The best shape of cluster for the Hubbard model on the simple hexagonal lattice at n = 1

Spin-½ electrons move on an infinite three-dimensional lattice. The bond vectors, in the lattice basis, are of two types:
  α: (1,0,0), (0,1,0), (1,1,0)
  β (between layers): (0,0,1)
Each site has eight bonds.

  H = −Σ_bonds t T_ij + Σ_sites U d_i,

with T_ij = Σ_σ (c†_iσ c_jσ + h.c.), n_i = n_i↑ + n_i↓ and d_i = n_i↑ n_i↓. Here t = 1 and U = 4. There is n = 1 electron per site, and e is the ground-state energy per site.

Which of these clusters of seven sites gives the highest lower bound on e? Sites are named by position, so 100 is the site at (1,0,0).
  (a) 003 010 011 012 013 014 023
  (b) 001 002 003 010 011 101 211
  (c) 001 002 003 010 011 112 122
  (d) 001 002 010 011 012 021 122
  (e) 000 001 010 020 120 121 130
  (f) 001 011 110 111 112 211 221
  (g) 000 001 010 011 100 101 110
  (h) 001 011 101 110 111 121 211
  (i) 000 001 010 011 100 110 111

Bounds are rounded outwards (lower ones down, upper ones up), and a tiny safety margin can shift even round values. Gaps come from the printed numbers.

Averaging a ground state over the lattice's symmetries keeps its energy and gives equivalent terms equal means. So if a cluster operator h has the same total coefficient, for each type of term, as one cell of H − μ Σ n_i, then e − μ = ⟨h⟩, which is at least the lowest level λ of h over all sectors of particle number and Sᶻ. Each bound has its own best μ, and a cluster's means refer to a mixture of the lowest states of h with the right density. A cell has three α bonds and one β bond, so with the sites numbered as listed, equal weights are:
cluster | bonds | shape | weight of a bond (α, β) | of a site
(a) | α 15 57, β 23 34 45 56 | tree | 3/2, 1/4 | 1/7
(b) | α 15 16 67, β 12 23 45 | tree | 1, 1/3 | 1/7
(c) | α 15 26 67, β 12 23 45 | tree | 1, 1/3 | 1/7
(d) | α 14 25 46 57, β 12 34 45 | 4-ring, three dangling sites | 3/4, 1/3 | 1/7
(e) | α 13 34 35 45 47 57, β 12 56 | two triangles, three dangling sites | 1/2, 1/2 | 1/7
(f) | α 12 14 24 46 47 67, β 34 45 | two triangles, two dangling sites | 1/2, 1/2 | 1/7
(g) | α 13 15 17 24 26 37 57, β 12 34 56 | two triangles, two 4-rings | 3/7, 1/3 | 1/7
(h) | α 12 13 15 25 26 35 37 56 57, β 45 | four triangles, one dangling site | 1/3, 1 | 1/7
(i) | α 13 15 16 24 27 36 47 56, β 12 34 67 | three triangles, three 4-rings | 3/8, 1/3 | 1/7

Upper bounds come from trial states. Uncorrelated sites, filled at random so as to minimize just the on-site terms, have energy 0. A Hartree–Fock state with no appreciable local spins and about equal densities on all sites gives e ≤ −1.2627. Separate rods holding 5/8 of the bonds, in matrix-product states of bond dimension 50, give e ≤ −0.8799. A gap is the distance from a lower bound to −1.2627, relative to the energy 1.2627 gained over the uncorrelated sites.

Each bound is at its best μ. N lists the particle numbers in one optimal mixture, with uncertified probabilities.
cluster | equal weights | optimized weights | gap | N | seconds
(a) | −4.3807 | −3.5826 | 184% | 4 (0.237), 7 (0.466), 8 (0.100), 10 (0.117), 11 (0.068), others (0.012) | 3
(b) | −4.5547 | −3.7958 | 201% | 6 (0.11), 7 (0.78), 8 (0.11) | 7
(c) | −4.7159 | −4.2937 | 240% | 6 (0.175), 7 (0.649), 8 (0.176) | 2
(d) | −3.9591 | −3.5826 | 184% | 4 (0.022), 5 (0.139), 7 (0.661), 8 (0.008), 9 (0.168), others (0.002) | 3
(e) | −3.4215 | −2.9674 | 135% | 6 (0.04), 7 (0.92), 8 (0.04) | 4
(f) | −3.3073 | −2.4642 | 95% | 5 (0.01), 6 (0.25), 7 (0.50), 8 (0.19), 9 (0.03), 10 (0.01), others (0.01) | 2
(g) | −2.9887 | −2.7423 | 117% | 7 | 1
(h) | −3.3237 | −2.4929 | 97% | 4 (0.027), 5 (0.075), 6 (0.083), 7 (0.532), 8 (0.266), 10 (0.016), others (0.001) | 4
(i) | −2.6937 | −2.5265 | 100% | 7 | 2

Cluster (f) is best after optimization, while with equal weights (i) is best. More bonds do not settle it: (i) has 11, against 8 in (f). Reweighting helps (f) most, by 0.8431.

The weights of (c), at μ = 2, round to
  h = −0.22 T_15 − 1.7 T_26 − 1.08 T_67 − 0.57 T_12 − 0.36 T_23 − 0.07 T_45 + 0.31 d_1 + 1.38 d_2 + 0.05 d_3 − 0.01 d_4 + 0.13 d_5 + 1.76 d_6 + 0.38 d_7 − 0.15 n_1 − 0.69 n_2 − 0.02 n_3 − 0.07 n_5 − 0.88 n_6 − 0.19 n_7.
With 0, 1, 2, … electrons the lowest levels are about 0.00, −2.81, −5.06, −5.58, −6.02, −6.17, −6.292, −6.294, −6.298, −6.17, −6.02, −5.59, −5.07, −2.81, 0.00. The proved minimum gives e ≥ −6.2976 + 2 = −4.2976. A separate certificate, not shown, has less rounded coefficients, and its own minimum over all particle numbers gives −4.2937.

The weights of (h), at μ = 2, round to
  h = −0.6 T_15 − 1.2(T_25 + T_35)/2 − 1.2(T_56 + T_57)/2 − T_45 + 4 d_5 − 2 n_5.
The levels are about 0.00, −2.95, −4.493, −4.493, −4.493, −4.493, −4.493, −4.493, −4.493, −4.493, −4.493, −4.493, −4.493, −2.95, 0.00. The proved minimum gives e ≥ −4.4929 + 2 = −2.4929.

For (f), at μ = 2, h is the sum over rows of the coefficient times the average of the operators.
operators | equal share | mean at equal shares (uncertified) | optimized coefficient, rounded
T_ij on α bonds, total −3:
  T_12, T_67 | 1/3 | 1.75 | 0
  T_14, T_24, T_46, T_47 | 2/3 | 0.64 | −3
d_i, total 4:
  d_1, d_2, d_6, d_7 | 4/7 | 0.15 | 0
  d_3, d_5 | 2/7 | 0.28 | 0
  d_4 | 1/7 | 0.20 | 4
n_i, total −2:
  n_1, n_2, n_6, n_7 | 4/7 | 0.90 | 0
  n_3, n_5 | 2/7 | 1.22 | 0
  n_4 | 1/7 | 0.94 | −2
The terms that leave no choice add −(T_34 + T_45)/2.
The levels are about 0.00, −2.94, −4.464, −4.464, −4.464, −4.464, −4.464, −4.464, −4.464, −4.464, −4.464, −4.464, −4.464, −2.94, 0.00. The proved minimum gives e ≥ −4.4642 + 2 = −2.4642. Equal weights let ⟨T_12⟩ exceed ⟨T_14⟩ by 1.11, and the optimum brings both to about 0.87.

The gap 1.2015 of (f) splits among the terms of H by the difference of their uncertified means:
term | coefficient per site | mean in the bound | in the best trial state | part of the gap
T_ij on α bonds | −3 | 0.8660 | 0.5585 | 0.923
T_ij on β bonds | −1 | 0.5774 | 0.5872 | −0.010
d_i | 4 | 0.1778 | 0.2500 | 0.289

Two shapes can share H, each adding its own λ. Pairing (f) with (h) gives −2.4154, with (i) −2.4628, with (e) −2.4636 and with (g) −2.4638, and pairing it with (a), (b), (c) or (d) gains nothing at this precision.

Result: −2.4154 ≤ e ≤ −1.2627, a gap of 91%. The lower bound comes from pairing (f) with (h), by a separate certificate that is not shown.

With U set to zero, the optimized bounds become (a) −4.4722, (b) −4.6905, (c) −5.2239, (d) −4.4722, (e) −3.8573, (f) −3.3167, (g) −3.6323, (h) −3.3467 and (i) −3.3880, so the lead is unchanged.